Cutting a C₂₂H₁₆ hydrocarbon with four hexagons into fragments: lower bounds in the Hubbard model

The molecule is C₂₂H₁₆, with the SMILES C=C1C=C2C=CC(=CC3=CC=CC=C3)C=C2C2=CC=CC=C12. Its 22 carbons, numbered in that order, have one π orbital each, and the 25 bonds are 1–2–…–14, 15–16–…–22, 2–22, 4–16, 7–15, 9–14 and 17–22. The Hamiltonian is H = −t Σ hᵢⱼ + U Σ nᵢ↑nᵢ↓, where hᵢⱼ = Σσ (c†ᵢσ cⱼσ + h.c.) hops along a bond. Here t = 1 and U = 12, so energies are in units of t.

We bound E₀, the lowest energy of this finite lattice model with 22 π electrons, using interacting pieces of at most six atoms.

Bounds are rounded outwards (lower ones down, upper ones up). Gaps and percentages come from the printed numbers.

From above, the best determinant found, which breaks spin symmetry with |n↑ − n↓| up to 0.99, gives −4.126 and a matrix-product state of bond dimension 300 gives E₀ ≤ −5.412, with a hopping energy of −10.6. For a lower bound, put xᵢ = nᵢ − 1 and qᵢ = xᵢ²/2. Since Σxᵢ = 0, the on-site terms equal 12Σqᵢ. If H is cut into pieces, E₀ is at least the sum of their lowest eigenvalues, each taken over all electron numbers N and spins S (Anderson's bound).

Start with the stars (an atom and its neighbours). A piece that lies inside a larger one is dropped. Each term is shared equally among those of the 21 pieces that contain it. Like pieces share a row.

piece | how many | N, S | energy ≥
−h₁₂ − (1/2)(h₂₃ + h₂,₂₂) + 12q₁ + 4(q₂ + q₃) + 3q₂₂ | 1 | 4, 1 | −0.664118
−(1/2)(h₂₃ + h₃₄) + 4(q₂ + q₃) + 3q₄ | 7 | 3, 1/2 | −0.377264
−(1/2)(h₂,₂₂ + h₁₇,₂₂ + h₂₁,₂₂) + 4(q₂ + q₂₁) + 3(q₁₇ + q₂₂) | 2 | 4, 1 | −0.551592
−(1/2)(h₄,₁₆ + h₁₅,₁₆ + h₁₆,₁₇) + 3(q₄ + q₁₆ + q₁₇) + 4q₁₅ | 2 | 4, 1 | −0.576889
−(1/2)(h₆₇ + h₇₈ + h₇,₁₅) + 4(q₆ + q₈ + q₁₅) + 3q₇ | 2 | 4, 1 | −0.525666
−(1/2)(h₇₈ + h₈₉) + 3(q₇ + q₉) + 4q₈ | 2 | 3, 1/2 | −0.399718
−(1/2)(h₁₀,₁₁ + h₁₁,₁₂) + 4(q₁₀ + q₁₁ + q₁₂) | 5 | 3, 1/2 | −0.353856

So E₀ ≥ −0.664118 − 7×0.377264 − 2×0.551592 − 2×0.576889 − 2×0.525666 − 2×0.399718 − 5×0.353856 = −9.181976. The pieces' ground states disagree: ⟨h₁₇,₁₈⟩ is 0.61 in {16, 17, 18, 22} but 0.79 in {17, 18, 19} (the symmetry-averaged trial state has 0.43), and ⟨q₂₂⟩ is 0.018 in {1, 2, 3, 22} but 0.066 in {2, 17, 21, 22} (the trial state has 0.024). Moving a little of a term to the piece where it contributes the higher energy raises the sum.

The next table tunes the shares, then adds a free-electron piece that spans the whole graph (its minimum is −Σ|one-electron levels|), and then lets overlapping pieces trade terms Sᵢ·Sⱼ, xᵢxⱼ and longer hops that cancel in the sum. A linking piece is a bond that those rings miss, with its neighbours if that makes at most six.

pieces | how many | atoms in each | equal | tuned | free piece | trades | gap/hopping energy | seconds
bonds | 25 | 2 | −17.050 | −16.803 | −16.648 | −16.648 | 106% | 3.2
stars | 21 | 3–4 | −9.182 | −6.721 | −6.721 | −6.625 | 11% | 7.9
connected triples | 35 | 3 | −10.193 | −8.061 | −8.061 | −8.017 | 25% | 19
hexagons with linking pieces | 7 | 4–6 | −7.637 | −6.683 | −6.683 | −6.582 | 11% | 28
connected sets of four | 55 | 4 | −9.645 | −6.441 | −6.441 | −6.184 | 7.3% | 140
bonds with all their neighbours | 24 | 4–6 | −8.547 | −6.085 | −6.085 | −5.909 | 4.7% | 64

For the bonds with all their neighbours, the three steps remove 79%, 0% and 6% of the equal shares' gap. The connected sets of four end above the hexagons with linking pieces, although the latter have up to six atoms.

Here is a whole certificate on the hexagons with linking pieces, with the shares from the column “tuned” rounded. A piece's slack is its mean in the trial state less its bound.

piece | copies | N, S | energy ≥ | slack
−h₁₂ − 0.5h₂₃ − 0.9h₂,₂₂ + 12q₁ + 12.1q₂ + 2.5q₂₂ | 1 | 4, 1 | −0.647 | 0.141
−0.5(h₂₃ + h₁₇,₂₂) − 0.1h₂,₂₂ − (h₃₄ + h₁₆,₁₇) − 0.6h₄,₁₆ − 0.1q₂ + 12q₃ + 6.6q₄ + 7.3q₁₆ + 8.3q₁₇ + 2.8q₂₂ | 1 | 5, 1/2 or 7, 1/2 | −1.117 | 0.480
−(h₄₅ + h₅₆ + h₁₅,₁₆) − 0.4(h₄,₁₆ + h₆₇) − 0.5h₇,₁₅ + 5.4q₄ + 12q₅ + 10.4q₆ − 0.2q₇ + 11.9q₁₅ + 4.7q₁₆ | 1 | 6, 0 | −1.270 | 0.282
−0.6h₆₇ − 0.8h₇₈ − 0.5h₇,₁₅ − 0.2h₈₉ + 1.6q₆ + 12.3q₇ + 5.8q₈ + 0.1q₁₅ | 1 | 5, 1/2 | −0.494 | 0.076
−0.2h₇₈ − 0.8h₈₉ − 0.5(h₉,₁₀ + h₉,₁₄) − 0.1q₇ + 6.2q₈ + 12.3q₉ + 0.8(q₁₀ + q₁₄) | 1 | 4, 1 or 6, 1 | −0.470 | 0.100
−0.5(h₉,₁₀ + h₉,₁₄) − (h₁₀,₁₁ + h₁₁,₁₂ + h₁₂,₁₃ + h₁₃,₁₄) − 0.3q₉ + 11.2(q₁₀ + q₁₄) + 12(q₁₁ + q₁₂ + q₁₃) | 1 | 6, 0 | −1.212 | 0.029
−(h₁₇,₁₈ + h₁₈,₁₉ + h₁₉,₂₀ + h₂₀,₂₁ + h₂₁,₂₂) − 0.5h₁₇,₂₂ + 3.7q₁₇ + 12(q₁₈ + q₁₉ + q₂₀ + q₂₁) + 6.7q₂₂ | 1 | 6, 0 | −1.520 | 0.210

So E₀ ≥ −0.647 − 1.117 − 1.270 − 0.494 − 0.470 − 1.212 − 1.520 = −6.730. The slacks add up to 1.318, which is this certificate's gap, and 36% of that lies in the piece on {2, 3, 4, 16, 17, 22}. The best entry in the table of all the cuts gives −5.909 ≤ E₀ ≤ −5.412.